C⁵⁺ beside a point charge of −1 at a separation of 0.5, lowest π state: a two-sided bound from Temple's inequality, and the terms that raise the lower bound

An electron moves around two fixed point charges on the z axis: A, of charge 6, at z = −0.25, and B, of charge −1, at z = 0.25. Its distances are a from A and b from B. E is the lowest level with angular momentum 1 about the z axis. In atomic units, without the constant Coulomb energy between A and B,
  H = −∇²/2 + V, with V = 1/b − 6/a.
The task is to bound E from both sides, without a basis set. Proved bounds are rounded outwards at each step, starting from unrounded values. The window and the final percentages come from the printed energies, and a number after “at most” is rounded up.

Use the prolate spheroidal coordinates λ = 2(a + b) and μ = 2(a − b), and let p = λ² − μ², so that λ ≥ 1, −1 ≤ μ ≤ 1 and V = 28μ/p − 20λ/p. The lowest state is unique and has no nodes beyond those that its symmetry forces, so it is χ times a function of λ and μ, where χ = x + iy. As ∇²χ = 0, ∇²(χf) = χΔf, where Δf = ∇²f + 2∇χ·∇f/χ. Then
  |∇λ|² = 16(λ² − 1)/p, |∇μ|² = 16(1 − μ²)/p, ∇λ·∇μ = 0, Δλ = 64λ/p, Δμ = −64μ/p.

Let E₁ be the next level among states of this form, or the start of their continuum if there is none. On these states (H − E)(H − E₁) ≥ 0, as no level lies between. For a trial state with mean ⟨H⟩ < E₁ and variance σ² = ⟨H²⟩ − ⟨H⟩², that gives
  ⟨H⟩ − σ²/(E₁ − ⟨H⟩) ≤ E ≤ ⟨H⟩ (Temple's inequality).
E₁ may be replaced by a proved lower bound that is still above ⟨H⟩, but not by a variational estimate, which is too high. So first bound E₁ from below.

Leaving out the nonnegative term 1/b can only lower each level. What is left is K = −∇²/2 − 6/a. This is hydrogen-like, with levels −18/n², and among all states with this angular momentum about the axis there is one with n = 2 below those with n = 3. This proves E₁ ≥ −2.

So use E₁ ≥ −2. Now take ψ = χP exp(−S). For any function g,
  H(χg exp(−S)) = χ(Wg + ∇S·∇g − Δg/2) exp(−S), with W = V + ΔS/2 − |∇S|²/2.
The variance is the mean square of Hψ/ψ − ⟨H⟩, the deviation of the local energy. Each round shows how much of it lies in a few regions, but chooses its term by scanning a fixed list of 16 terms for P and 3 for S. A constant in a denominator is tried at two values, and the better is used. Terms are ranked by the lower bound that they give. The best term, one of the next four, the one with the lowest ⟨H⟩ and a few drawn at random are shortlisted and optimized more thoroughly, and the best of them is kept. A large variational calculation, which is no part of the proof, is done first to set the regions and the constants, to measure gains and to judge when to stop.
The tables below are only computed. Those of the shortlists use unrounded values, and leave out near-ties with the best. For each state that is kept, P is optimized again after S is rounded, and ⟨H⟩ and σ² are enclosed by quadrature with rigorous error bounds.

Start with S = 0.67λ + 0.84μ and P = 1. The local energy is
  W = −3.5912(λ² − 1)/p − 5.6448(1 − μ²)/p + 1.44λ/p + 1.12μ/p,
so its mean and variance follow from those of its terms, which are shown rounded:
  term | mean | covariances with the terms so far
  (λ² − 1)/p | 0.9187067 | 0.0077975
  (1 − μ²)/p | 0.0812933 | −0.0077975, 0.0077975
  λ/p | 0.307767 | −0.011114, 0.011114, 0.021920
  μ/p | −0.0341432 | 0.0016560, −0.0016560, −0.006245, 0.0060056
Then ⟨H⟩ ≈ −3.353200 and σ² ≤ 0.00762. Temple's correction is at most 0.00762/1.35 ≤ 0.00565, which proves −3.35886 ≤ E ≤ −3.35320.

Round 1. Of five regions, which may overlap, those with the most variance are:
  region | probability | share of σ² | mean deviation there
  a < 0.4 | 7% | 37% | −0.05
  b < 0.3 | under 0.5% | 19% | 0.29
  μ > 0.3 | 9% | 41% | 0.11
With S = αλ + βμ, some shortlisted terms for P have these values of ∇S·∇g − Δg/2:
  g = λ: (16α(λ² − 1) − 32λ)/p
  g = μ²: (−16 + 32βμ + 80μ² − 32βμ³)/p
  g = μ: (16β(1 − μ²) + 32μ)/p
  g = μ⁶: (48(9μ⁶ − 5μ⁴) + 96β(μ⁵ − μ⁷))/p
  g = 1/(10 + λ − μ): (32(λ + μ)/(10 + λ − μ)² + 16α(1 − λ²)/(10 + λ − μ)² + 16β(1 − μ²)/(10 + λ − μ)² + 16(μ² − λ²)/(10 + λ − μ)³)/p
  g = λμ²: (16λ(3μ² − 1) + 32βλ(μ − μ³) + 16αμ²(λ² − 1))/p
With all the parameters optimized again for each shortlisted term:
  term | its coefficient | ⟨H⟩ | σ² | lower bound
  μ³ in S | −0.011 | −3.353190 | 0.00670 | −3.35814
  λ in P | no gain (meaning under about 1% of what is left to gain)
  μ² in P | −0.026 | −3.353230 | 0.00298 | −3.35543
  μ in P | −0.24 | −3.353230 | 0.00285 | −3.35533
  μ⁶ in P | −0.0090 | −3.353188 | 0.00652 | −3.35800
  1/(10 + λ − μ) in P | 3.5 | −3.353553 | 0.00688 | −3.35864
  λμ² in P | −0.011 | −3.353136 | 0.00442 | −3.35640
Keep μ in P, although 1/(10 + λ − μ) in P gives a lower ⟨H⟩. Rounded, S = 0.672λ + 0.62μ and P = 1 − 0.24μ.
Then ⟨H⟩ ≈ −3.353279 and σ² ≤ 0.00281. Temple's correction is at most 0.00281/1.35 ≤ 0.00209, which proves −3.35537 ≤ E ≤ −3.35327.

Round 2. Of five regions, which may overlap, those with the most variance are:
  region | probability | share of σ² | mean deviation there
  a < 0.4 | 7% | 30% | within ±0.005
  λ > 6.51 | 7% | 23% | −0.092
  μ < −0.8 | 9% | 11% | 0.008
With S = αλ + βμ, some shortlisted terms for P have these values of ∇S·∇g − Δg/2:
  g = λμ: (16αμ(λ² − 1) + 16βλ(1 − μ²))/p
  g = λ³: (48(λ − 3λ³) + 48α(λ⁴ − λ²))/p
  g = λ²: (16 − 32αλ − 80λ² + 32αλ³)/p
  g = μ⁵: (160(2μ⁵ − μ³) + 80β(μ⁴ − μ⁶))/p
With all the parameters optimized again for each shortlisted term:
  term | its coefficient | ⟨H⟩ | σ² | lower bound
  λμ in P | no gain
  λ³ in P | 0.00020 | −3.353760 | 0.00140 | −3.35480
  μ⁴ in S | no gain
  λ² in P | 0.0033 | −3.353790 | 6.83×10⁻⁴ | −3.35429
  μ⁵ in P | no gain
  λμ² in P | no gain
Keep λ² in P. Rounded, S = 0.686λ + 0.62μ and P = 1 − 0.238μ + 0.0033λ².
Then ⟨H⟩ ≈ −3.3537863 and σ² ≤ 6.93×10⁻⁴. Temple's correction is at most 6.93×10⁻⁴/1.35 ≤ 5.14×10⁻⁴, which proves −3.354301 ≤ E ≤ −3.353786.

Round 3. Of five regions, which may overlap, those with the most variance are:
  region | probability | share of σ² | mean deviation there
  a < 0.4 | 7% | 25% | 0.006
  λ > 6.51 | 8% | 39% | 0.042
  μ > 0.3 | 9% | 22% | 0.026
With S = αλ + βμ, some shortlisted terms for P have these values of ∇S·∇g − Δg/2:
  g = λ²μ²: (16(μ² − λ²) + 32α(λ³μ² − λμ²) + 32β(λ²μ − λ²μ³))/p
  g = 1/(2 + λ − μ): (32(λ + μ)/(2 + λ − μ)² + 16α(1 − λ²)/(2 + λ − μ)² + 16β(1 − μ²)/(2 + λ − μ)² + 16(μ² − λ²)/(2 + λ − μ)³)/p
  g = 1/λ²: (48/λ⁴ + 32α/λ³ + 16/λ² − 32α/λ)/p
With all the parameters optimized again for each shortlisted term:
  term | its coefficient | ⟨H⟩ | σ² | lower bound
  μ² in P | −0.020 | −3.3538283 | 5.92×10⁻⁴ | −3.354266
  λ²μ² in P | no gain
  μ² in S | no gain
  1/(2 + λ − μ) in P | 0.065 | −3.3538596 | 5.08×10⁻⁴ | −3.354235
  1/λ² in P | 0.012 | −3.3539193 | 2.06×10⁻⁴ | −3.354072
Keep 1/λ² in P. Rounded, S = 0.678λ + 0.615μ and P = 1 − 0.245μ + 0.0021λ² + 0.012/λ².
Then ⟨H⟩ ≈ −3.3539228 and σ² ≤ 2.03×10⁻⁴. Temple's correction is at most 2.03×10⁻⁴/1.35 ≤ 1.51×10⁻⁴, which proves −3.354074 ≤ E ≤ −3.353922.

Round 4. Of five regions, which may overlap, those with the most variance are:
  region | probability | share of σ² | mean deviation there
  a < 0.4 | 7% | 17% | −0.002
  λ > 6.51 | 8% | 38% | 0.017
  μ > 0.3 | 9% | 25% | 0.011
With all the parameters optimized again for each shortlisted term:
  term | its coefficient | ⟨H⟩ | σ² | lower bound
  μ⁶ in P | no gain
  λ³ in P | −0.00012 | −3.3539205 | 1.66×10⁻⁴ | −3.354043
  1/(10 + λ − μ) in P | 0.31 | −3.3539285 | 1.89×10⁻⁴ | −3.354068
  μ² in P | −0.017 | −3.3539323 | 1.73×10⁻⁴ | −3.354060
  λμ in P | −0.0012 | −3.3539300 | 1.85×10⁻⁴ | −3.354067
Keep λ³ in P, although μ² in P gives a lower ⟨H⟩. Rounded, S = 0.683λ + 0.615μ and P = 1 − 0.244μ + 0.0036λ² + 0.01/λ² − 0.00013λ³.
Then ⟨H⟩ ≈ −3.3539145 and σ² ≤ 1.76×10⁻⁴. Temple's correction is at most 1.76×10⁻⁴/1.35 ≤ 1.31×10⁻⁴, which proves −3.354046 ≤ E ≤ −3.353914.

Round 5. Of five regions, which may overlap, those with the most variance are:
  region | probability | share of σ² | mean deviation there
  λ > 6.51 | 8% | 23% | −0.001
  μ < −0.8 | 9% | 16% | −0.013
  μ > 0.3 | 9% | 37% | 0.021
With S = αλ + βμ, some shortlisted terms for P have these values of ∇S·∇g − Δg/2:
  g = μ²/λ: (−16/λ + 16μ²/λ³ + 16αμ²/λ² + 32βμ/λ + 96μ²/λ − 16αμ² − 32βμ³/λ)/p
With all the parameters optimized again for each shortlisted term:
  term | its coefficient | ⟨H⟩ | σ² | lower bound
  μ² in P | −0.020 | −3.3539530 | 9.03×10⁻⁵ | −3.354020
  1/(10 + λ − μ) in P | 0.80 | −3.3539498 | 1.03×10⁻⁴ | −3.354025
  μ² in S | no gain
  μ⁵ in P | −0.00036 | −3.3539204 | 1.65×10⁻⁴ | −3.354043
  μ²/λ in P | no gain
Keep μ² in P. Rounded, S = 0.685λ + 0.72μ and P = 1 − 0.139μ + 0.004λ² + 0.0083/λ² − 0.00015λ³ − 0.02μ².
Then ⟨H⟩ ≈ −3.35395149 and σ² ≤ 9.38×10⁻⁵. Temple's correction is at most 9.38×10⁻⁵/1.35 ≤ 6.95×10⁻⁵, which proves −3.3540210 ≤ E ≤ −3.3539514.

Round 6. Of five regions, which may overlap, those with the most variance are:
  region | probability | share of σ² | mean deviation there
  λ > 6.51 | 8% | 22% | 0.003
  μ < −0.8 | 9% | 18% | −0.011
  μ > 0.3 | 9% | 36% | 0.013
With S = αλ + βμ, some shortlisted terms for P have these values of ∇S·∇g − Δg/2:
  g = μ⁴: (32(7μ⁴ − 3μ²) + 64β(μ³ − μ⁵))/p
  g = μ³: (48(3μ³ − μ) + 48β(μ² − μ⁴))/p
  g = λμ⁴: (96λ(2μ⁴ − μ²) + 64βλ(μ³ − μ⁵) + 16αμ⁴(λ² − 1))/p
With all the parameters optimized again for each shortlisted term:
  term | its coefficient | ⟨H⟩ | σ² | lower bound
  μ⁴ in S | −0.0011 | −3.35395679 | 7.99×10⁻⁵ | −3.3540158
  μ⁴ in P | 0.0010 | −3.35395606 | 8.25×10⁻⁵ | −3.3540170
  λμ in P | −0.0019 | −3.35396411 | 6.20×10⁻⁵ | −3.3540099
  μ²/λ in P | no gain
  μ³ in P | −0.0046 | −3.35397131 | 3.08×10⁻⁵ | −3.3539941
  λ in P | −0.010 | −3.35396306 | 6.62×10⁻⁵ | −3.3540119
  λμ⁴ in P | 0.00043 | −3.35395569 | 8.33×10⁻⁵ | −3.3540172
Keep μ³ in P. Rounded, S = 0.686λ + 0.84μ and P = 1 − 0.018μ + 0.0041λ² + 0.0074/λ² − 0.00016λ³ − 0.0303μ² − 0.0047μ³.
Then ⟨H⟩ ≈ −3.35397246 and σ² ≤ 2.98×10⁻⁵. Temple's correction is at most 2.98×10⁻⁵/1.35 ≤ 2.21×10⁻⁵, which proves −3.3539946 ≤ E ≤ −3.3539724.
In one more round, the best term closes less than a fifth of the gap from the last table's best bound to the large calculation's E, so stop here.

The window is 2.2×10⁻⁵ wide, at most 6.7×10⁻⁶ of the binding energy below the continuum for this symmetry at 0. The large variational calculation gives E ≈ −3.3539769 and E₁ ≤ −1.43 (computed). So 80% of the window lies below E, and a better bound on E₁ could cut Temple's correction by at most 30%.